Contact wells on a network of wires

A network has the vertices A, B, C, D, wires of lengths AB = 2, BC = 1 and AD = 1, and no leads. A continuous ψ on it has the energy ∫ψ′² − Σgᵢψ(i)², with g = (3/2, 1, 2, 3/2) at the vertices. Enclose the lowest energy E₀.

Bounds are rounded outwards (lower ones down, upper ones up). Gaps and percentages come from the rounded numbers as printed.

At fixed values v on the wells, the least ∫(ψ′² + κ²ψ²) is κv·Mv. A stretch of length L adds coth κL to M's diagonal at both ends and −1/sinh κL between them. So E₀ ≥ −κ² exactly when κM − diag g ≥ 0, and as no off-diagonal entry is positive it is enough that κ(Mv)ᵢ ≥ gᵢvᵢ for one positive v. Rational e^κ makes M rational.

κ = ln 12 gives (coth, 1/sinh) = (145/143, 24/143) for L = 1 and (20737/20735, 288/20735) for L = 2. With v = (1, 1, 1, 1),
  (3454/1885) ln 12 ≥ 3/2, as (Mv)₁ = 41762/20735 − 288/20735 − 24/143 = 3454/1885
  (3454/1885) ln 12 ≥ 1, as (Mv)₂ = −288/20735 + 41762/20735 − 24/143 = 3454/1885
  (11/13) ln 12 ≥ 2, as (Mv)₃ = −24/143 + 145/143 = 11/13
  (11/13) ln 12 ≥ 3/2, as (Mv)₄ = −24/143 + 145/143 = 11/13
so E₀ ≥ −ln²12 > −6.18.

κ = ln 8 gives (coth, 1/sinh) = (65/63, 16/63) for L = 1 and (4097/4095, 128/4095) for L = 2. With v = (1, 1, 4, 1),
  (1022/585) ln 8 ≥ 3/2, as (Mv)₁ = 2774/1365 − 128/4095 − 16/63 = 1022/585
  (4034/4095) ln 8 ≥ 1, as (Mv)₂ = −128/4095 + 2774/1365 − 64/63 = 4034/4095
  (244/63) ln 8 ≥ 8, as (Mv)₃ = −16/63 + 260/63 = 244/63
  (7/9) ln 8 ≥ 3/2, as (Mv)₄ = −16/63 + 65/63 = 7/9
so E₀ ≥ −ln²8 > −4.33.

κ = ln 7 gives (coth, 1/sinh) = (25/24, 7/24) for L = 1 and (1201/1200, 49/1200) for L = 2. Then v = (0, 1, 3, 0) has Mv = (−49/1200, 467/400, 17/6, 0), and κv·Mv = (467/400 + 17/2) ln 7 < 1 + 18 = Σgv². So E₀ ≤ −ln²7 < −3.78.

So −4.33 ≤ E₀ ≤ −3.78, a gap of 13% of |E₀|. Numerically (uncertified) E₀ ≈ −4.093. On the same scale the lower bounds −6.18 and −4.33 miss it by 51% and 5.8%, and the upper by 7.6%.